Pairing of 36 active electrons in shells of a cubic grain: quasi-spin bounds

Above ten frozen levels, the model keeps five levels at ε = 0, 2, 4, 5, 7 (in model units), with room for Ω = 3, 3, 6, 4, 6 time-reversed pairs. All 36 electrons are paired (seniority 0). With p_j pairs in level j, and S₊ = Σ S_j₊ creating a pair in any state,
H = 4 p₂ + 8 p₃ + 10 p₄ + 14 p₅ − G S₊S₋, G = 0.15.
Bound the lowest energy E in this sector.

Bounds are rounded outwards (lower ones down, upper ones up), and the terms that go into them to the safe side. Gaps come from the printed numbers, unless stated otherwise.

The levels are quasi-spins 3/2, 3/2, 3, 2, 3, with S_j₊S_j₋ = p_j(Ω_j − p_j + 1). The Fermi sea p = (3, 3, 6, 4, 2) gives E ≤ 128 − 0.15·(3·1 + 3·1 + 6·1 + 4·1 + 2·5) = 124.1. The total quasi-spin is ≤ 11, so its Casimir gives S₊S₋ ≤ 18·5 = 90 and E ≥ 128 − 0.15·90 = 114.5. The state φ that attains 90 fills each level to 9/11, and has energy (9/11)·184 − 13.5 ≤ 137.046.

Schur complement. The state φ draws 18 of 22 places without replacement, so its energy variance is (18·4/21)·[2008/22 − (184/22)²] ≤ 73.1051. Orthogonal to φ the quasi-spin is ≤ 10, so S₊S₋ ≤ 17·4 and H ≥ 128 − 0.15·68 = 117.8. With φ's energy rounded down, the lower root of (137.0454 − E)(117.8 − E) = 73.1051 gives E ≥ 114.550.

Hole pairs as bosons. The full levels have Σ 2ε_jΩ_j = 184, and S₊S₋ = S₋S₊ + 14. Since Ω_j − p_j ≥ S_j₋S_j₊/Ω_j, Cauchy–Schwarz shows that each of the 4 missing pairs takes away at most z, for any z > 14 with G Σ Ω_j/(z − 2ε_j) ≤ 1. At z = 15.2967 that sum is 0.15·(3/15.2967 + 3/11.2967 + 6/7.2967 + 4/5.2967 + 6/1.2967) < 1, so E ≥ 184 − 2.1 − 4·15.2967 ≥ 120.713.

Barta. No off-diagonal element of H is positive, so E is at least the least local energy Hψ/ψ of any ψ > 0. With the amplitude Π x_j^p_j on each placement of the 18 pairs, Hψ/ψ = Σ 2ε_j p_j − G[18 + (Σ p_j/x_j)(Σ (Ω_j − p_j) x_j)]. For x = 1, 0.739, 0.477, 0.346, 0.0847, the five lowest of the 68 fillings p and the highest are
(3, 3, 2, 4, 6): 152 − 0.15·(18 + 93.6514·1.908) ≥ 122.496
(2, 0, 6, 4, 6): 172 − 0.15·(18 + 96.9776·3.217) ≥ 122.503
(0, 2, 6, 4, 6): 180 − 0.15·(18 + 97.684·3.739) ≥ 122.513
(3, 3, 6, 4, 2): 128 − 0.15·(18 + 54.8117·0.3388) ≥ 122.514
(3, 3, 6, 0, 6): 144 − 0.15·(18 + 90.4765·1.384) ≥ 122.517
(1, 3, 6, 4, 4): 156 − 0.15·(18 + 76.4244·2.1694) ≥ 128.430
So E ≥ 122.496.

Cauchy–Schwarz. Here the hole ordering S₊S₋ = S₋S₊ + 14 does better. With weights w = 0.03214, 0.045, 0.15, 0.15, 0.62286 of sum 1, S₋S₊ ≤ Σ S_j₋S_j₊/w_j, so H ≥ Σ f_j(p_j) − 2.1 with convex f_j:
f₁ = −(0.15/0.03214)(p + 1)(3 − p), increments −4.667, 4.667, 14.001
f₂ = 4 p − (0.15/0.045)(p + 1)(3 − p), increments 0.667, 7.333, 14.000
f₃ = 8 p − (0.15/0.15)(p + 1)(6 − p), increments 4.000, 6.000, 8.000, 10.000, 12.000, 14.000
f₄ = 10 p − (0.15/0.15)(p + 1)(4 − p), increments 8.000, 10.000, 12.000, 14.000
f₅ = 14 p − (0.15/0.62286)(p + 1)(6 − p), increments 13.037, 13.518, 14.000, 14.482, 14.963, 15.445
The 18 smallest increments end at 14.000 (next: 14.001) and give p = (2, 3, 6, 4, 3), so E ≥ −14.0013 + 12 + 48 + 40 + 39.1101 − 2.1 ≥ 123.008.

The projected BCS state (S₁₊ + 0.72 S₂₊ + 0.44 S₃₊ + 0.3 S₄₊ + 0.052 S₅₊)¹⁸|0⟩/18! has a squared norm of about 7.01×10⁻¹⁴, the t¹⁸ coefficient of (1 + t)³ (1 + 0.5184 t)³ (1 + 0.1936 t)⁶ (1 + 0.09 t)⁴ (1 + 0.002704 t)⁶. It has ⟨p⟩ ≈ 2.99, 2.98, 5.90, 3.86, 2.27 and, from unrounded values, Σ 2ε_j⟨p_j⟩ ≤ 129.46443 and ⟨S₊S₋⟩ ≥ 42.64372, so E ≤ 129.46443 − 0.15·42.64372 ≤ 123.0679. Barta's least and greatest local energies Hψ/ψ for a converged ψ > 0 (68 components, 20 ms) give 123.0617 ≤ E ≤ 123.0618, with ⟨p⟩ ≈ 2.99, 2.98, 5.90, 3.86, 2.27. That upper bound is a gain of 1.0382 on the sea, of which this projected state misses 0.59%.

The column G = 0.15 gives the gap from each lower bound above to 123.0618, as a share of that gain. The other two use their own gains, and retuned, unrounded bounds.
method | G = 0.0375 | G = 0.15 | G = 0.6 | time
Casimir | 5028% | 825% | 85% | <1 ms
Schur | 9594% | 820% | 45% | <1 ms
bosons | 218% | 226% | 38% | 0.1 s
Barta | 91% | 54% | 3.2% | 50 ms
Cauchy–Schwarz | 0.092% | 5.2% | 23% | 70 ms